First hole band in a continuum model of twisted bilayer WSe₂ at 3°

Take a moiré period of 6.3 nm and a mass of 0.43 mₑ, rounded so that a wave p = (h, j), in reciprocal vectors 60° apart, costs 118|p|² = 118(h² + hj + j²) meV. Summing over g = (1, 0), (−1, 1), (0, −1), and with illustrative couplings, one valley's holes see −22 Σ cos(g·r + 50°) in layer 1 and −22 Σ cos(g·r − 50°) in layer 2. Tunnelling out of layer 2 multiplies by −24 Σ exp(iq·r), over q = (−1/3, −1/3), (2/3, −1/3), (−1/3, 2/3). Bloch vector k has p = k + G + K in layer 1 and k + G − K in layer 2, with K = (1/3, 1/3). G is any reciprocal vector. With bands E₁(k) ≤ E₂(k) ≤ …, bound the first one's width W and the gap Δ = min E₂ − max E₁, and test whether the band is topological.

Bounds not marked as approximate are rounded outwards (lower ones down, upper ones up), scaled squared distances up and margins down. Percentages and bounds on W and Δ come from the printed numbers.

The potential is at least −42.5 and the tunnelling at most 72 in norm, so H ≥ 118|p|² − 114.5. Using that on the waves beyond a cutoff, in the Schur complement, gives a lower matrix to set against Ritz's. At Γ and ±K, combine each wave with its turns by 120°, which takes (1, 0) to (−1, 1), and by 240°, weighted by 1, ωᵐ and ω²ᵐ, with ω = exp(2πi/3). H conserves this rotation index m, and the waves with |p|² ≤ 1/3 give these small matrices:

k | m | layer: diagonal entry | size of coupling | lowest level ≤ | with more waves
Γ | 0 | 1: 118/3 − 22 cos 50° ≈ 25.19; 2: 118/3 − 22 cos 50° ≈ 25.19 | 48 | −22.8 | [−32.1, −32.0]
Γ | 1 | 1: 118/3 − 22 cos 170° ≈ 61.00; 2: 118/3 − 22 cos 170° ≈ 61.00 | 24 | 37.0 | [19.9, 20.0]
Γ | 2 | 1: 118/3 − 22 cos 290° ≈ 31.81; 2: 118/3 − 22 cos 290° ≈ 31.81 | 24 | 7.9 | [4.4, 4.5]
K | 0 | 1: 118/3 − 22 cos 50° ≈ 25.19; 2: 0 | 24√3 | −30.8 | [−42.2, −42.1]
K | 1 | 1: 118/3 − 22 cos 290° ≈ 31.81 | – | 31.9 | [18.3, 18.4]
K | 2 | 1: 118/3 − 22 cos 170° ≈ 61.00 | – | 61.0 | [34.3, 34.4]

Inversion with the layers swapped gives −K the levels of K, with the same m. In the whole zone |k| ≤ 1/√3, and one lower matrix serves for all levels below 20 if the omitted waves lie higher:

waves | omitted waves at least | upper − lower for E₁ and E₂ at the corners
24 | 118(√(13/3) − 1/√3)² − 114.5 ≈ 153 | up to about 1.4
42 | 118(√(19/3) − 1/√3)² − 114.5 ≈ 329 | up to about 0.029
72 | 118(√(31/3) − 1/√3)² − 114.5 ≈ 706 | up to about 7.3×10⁻⁵

The symmetry k → −k, the rotations and a mirror with complex conjugation leave 1/12 of the zone, a triangle with corners Γ = (0, 0), M = (1/2, 0) and K = (1/3, 1/3). Cut it into cells, and let μ ≤ E₁ be the lower matrix's least eigenvalue. For any point c, μ − 118|k − c|² is concave in k, so its least value at the corners bounds the whole cell. With rounded entries, four triangles give E₁ ≥ −44.3:

corners | μ there | c | 118 × squared distance to c | least difference
Γ, (1/4, 0), (1/6, 1/6) | −32.1, −37.3, −38.4 | (0.15, 0.12) | 6.5, 1.5, 0.4 | −38.8
(1/6, 1/6), (1/3, 1/12), K | −38.4, −40.2, −42.2 | (0.31, 0.25) | 4.7, 2.9, 1.2 | −43.4
(1/4, 0), M, (1/6, 1/6) | −37.3, −41.1, −38.4 | (0.38, 0.06) | 3.4, 1.3, 4.1 | −42.5
(1/3, 1/12), M, K | −40.2, −41.1, −42.2 | (0.41, 0.19) | 3.1, 3.2, 1.9 | −44.3

From above, freeze each cell's lowest state at its centre. Its energy is convex in k, so the corners prove E₁ ≤ −28.8:

corners | frozen state's energy there
Γ, (1/4, 0), (1/12, 1/12) | −28.8, −34.8, −33.8
(1/12, 1/12), (1/4, 0), (1/6, 1/6) | −33.3, −36.0, −37.4
(1/6, 1/6), M, K | −36.2, −37.7, −39.6
(1/4, 0), M, (1/6, 1/6) | −36.3, −38.9, −36.1

E₂ is bounded from below like E₁, after adding to the lower matrix a large multiple of the projector on the centre's lowest state, which has rank one. Conversely, E₁ ≤ −42.1018 at K, E₁ ≥ −32.0944 at Γ and E₂ ≤ 4.4256 at Γ, so Δ ≤ 36.5200 and W ≥ 10.0074. The slack is the distance to that, as a share of it. Now bisect the worst cell repeatedly, each half keeping its parent's bound if that is better. Here the corner values and distances aren't rounded.

triangles, at most | min E₁ ≥ | max E₁ ≤ | min E₂ ≥ | W ≤ | slack | time
4 | −44.1 | −28.8 | 2.5 | 15.3 | 53% | 0.2 s
16 | −42.157 | −32.093 | 4.425 | 10.064 | 0.57% | 0.9 s
64 | −42.1019 | −32.0934 | 4.4250 | 10.0085 | 0.011% | 1.9 s

So 10.0074 ≤ W ≤ 10.0085 and 36.5184 ≤ Δ ≤ 36.5200 meV. The band is isolated, with Δ/W ≥ 3.6, and has m = 0, 0 and 0 at Γ, K and −K. Up to sign, their sum is the Chern number modulo 3, so that is a multiple of 3, perhaps zero.

As the tunnelling varies from its 24 meV, these are the lowest state's m and the least margin by which it lies below the next:

tunnelling | Γ | K | −K
2 | 0, by 8.7 | 0, by 28 | 0, by 28
5 | 0, by 14 | 0, by 33 | 0, by 33
12 | 0, by 22 | 0, by 45 | 0, by 45
30 | 0, by 42 | 0, by 67 | 0, by 67